The order of the levels of a string-breaking potential for charmonium

In the continuum in three dimensions, H = −0.625∇² + V(r), in GeV and GeV⁻¹, for two quarks of mass 1.6, with V(r) = −0.5/r + 4(1 − e^(−0.05r)). A level's label starts with its number of radial nodes plus one. In what order do the lowest levels come, and how short a proof does each step have?

Bounds are rounded outwards (lower ones down, upper ones up), and each staircase's heights away from the curve that it bounds, sometimes with an extra margin. Gaps between levels come from the printed numbers.

At a fixed energy ε, w = √r times the radial function obeys w″ = Qw in the variable ln r, with Q = (ℓ + ½)² + 1.6r²(V − ε). By Sturm's theorem its zeros count the sector's levels below ε, and raising Q can only remove zeros. So a staircase above Q can prove that one level is below ε, and a staircase below Q that the next is above. The table lists consecutive levels from a validated integration, with the running number of states, not counting spin. It then gives the gap to the next level, between the middles of their intervals and relative to the lower one's binding energy below V(∞) = 4, a separating ε, and the fewest steps found for the two staircases, with at most 60 each and round radii.

level | E between | states | gap | ε | steps
1s | 0.335 and 0.336 | 1 | 11% | 0.62 | 5 + 3
1p | 0.748 and 0.749 | 4 | 4.8% | 0.8 | 14 + 11
2s | 0.905 and 0.906 | 5 | 3.8% | 0.99 | 18 + 12
1d | 1.022 and 1.023 | 10 | 4.8% | 1.07 | 13 + 9
2p | 1.1646 and 1.1647 | 13 | 2.9% | 1.22 | 21 + 13
1f | 1.2465 and 1.2466 | 20 | 1.7% | – | none found
3s | 1.2938 and 1.2939 | 21 | 2.9% | 1.35 | 34 + 40
2d | 1.3717 and 1.3718 | 26 | 2.6% | 1.42 | 20 + 14
1g | 1.4411 and 1.4412 | 35 | – | – | –

Two of these pairs of staircases are written out below. On a step of height ±k², let a be k times its length in ln r. Then y = w′/w becomes k(y + k tanh a)/(k + y tanh a) for +k², and k(y − k tan a)/(k + y tan a) for −k². A finite first step starts w at y = k, and the last step adds a zero if it's entered with y < −k. A wall is an infinitely high step, which starts w at zero or ends the count. Each row gives the radius where a step ends, its height (proved in interval arithmetic), a, the new y and the zeros so far. The proof itself uses unrounded a and y.

For 1p < 0.8, Q = 2.25 − 0.8r + 5.12r² − 6.4r²e^(−0.05r), and a staircase above Q must give at least one zero:
r | height | a | y | zeros
0.72 | 2.26 | – | 1.503 | 0
1.1 | 1.13 | 0.4505 | 1.222 | 0
1.4 | 0.24 | 0.1181 | 0.9895 | 0
1.7 | −0.53 | 0.1413 | 0.7424 | 0
2 | −1.3 | 0.1853 | 0.4711 | 0
2.3 | −2.03 | 0.1991 | 0.1721 | 0
2.65 | −2.68 | 0.2319 | −0.2093 | 0
3.8 | −3.28 | 0.6528 | −1.749 | 0
4.3 | −1.96 | 0.1731 | −2.550 | 0
4.8 | 0.39 | 0.06870 | −3.482 | 0
5.4 | 4.77 | 0.2572 | −4.899 | 0
6.3 | 15.05 | 0.5980 | −8.716 | 0
8.5 | 63.07 | 2.379 | 11.54 | 1
∞ | wall | – | – | 1

For 2s > 0.8, Q = 0.25 − 0.8r + 5.12r² − 6.4r²e^(−0.05r), and a staircase below Q must give at most one zero:
r | height | a | y | zeros
0.125 | 0.13 | – | 0.3606 | 0
0.295 | −0.09 | 0.2576 | 0.2138 | 0
0.47 | −0.38 | 0.2871 | 0.02885 | 0
0.64 | −0.71 | 0.2601 | −0.1937 | 0
0.84 | −1.14 | 0.2903 | −0.5421 | 0
1.1 | −1.77 | 0.3588 | −1.229 | 0
1.5 | −2.79 | 0.5181 | −3.755 | 0
4.6 | −5.74 | 2.685 | −1.456 | 1
5.5 | −2.69 | 0.2931 | −2.665 | 1
6.6 | 3.67 | 0.3493 | −3.793 | 1
∞ | 17.57 | – | k ≈ 4.192 | 1

For 1d < 1.07, Q = 6.25 − 0.8r + 4.688r² − 6.4r²e^(−0.05r), and a staircase above Q must give at least one zero:
r | height | a | y | zeros
1.45 | 6.26 | – | 2.502 | 0
2 | 2.44 | 0.5023 | 1.851 | 0
2.4 | 0.24 | 0.08932 | 1.418 | 0
2.8 | −1.36 | 0.1798 | 0.9875 | 0
3.2 | −2.85 | 0.2254 | 0.5294 | 0
3.6 | −4.15 | 0.2399 | 0.02910 | 0
5 | −5.15 | 0.7455 | −2.042 | 0
5.5 | −3.39 | 0.1755 | −2.948 | 0
6 | −0.46 | 0.05901 | −4.021 | 0
6.6 | 4.76 | 0.2079 | −5.743 | 0
7.5 | 16.53 | 0.5197 | −11.68 | 0
9.9 | 75.44 | 2.411 | 9.692 | 1
∞ | wall | – | – | 1

For 2p > 1.07, Q = 2.25 − 0.8r + 4.688r² − 6.4r²e^(−0.05r), and a staircase below Q must give at most one zero:
r | height | a | y | zeros
0.77 | 0.76 | – | 0.8718 | 0
1.2 | −0.64 | 0.3549 | 0.4098 | 0
1.55 | −1.96 | 0.3583 | −0.1032 | 0
1.95 | −3.56 | 0.4332 | −1.001 | 0
2.45 | −5.56 | 0.5382 | −3.227 | 0
5.8 | −9.96 | 2.720 | −1.241 | 1
6.7 | −5.79 | 0.3471 | −2.595 | 1
7.9 | 1.82 | 0.2223 | −3.971 | 1
∞ | 19.42 | – | k ≈ 4.407 | 1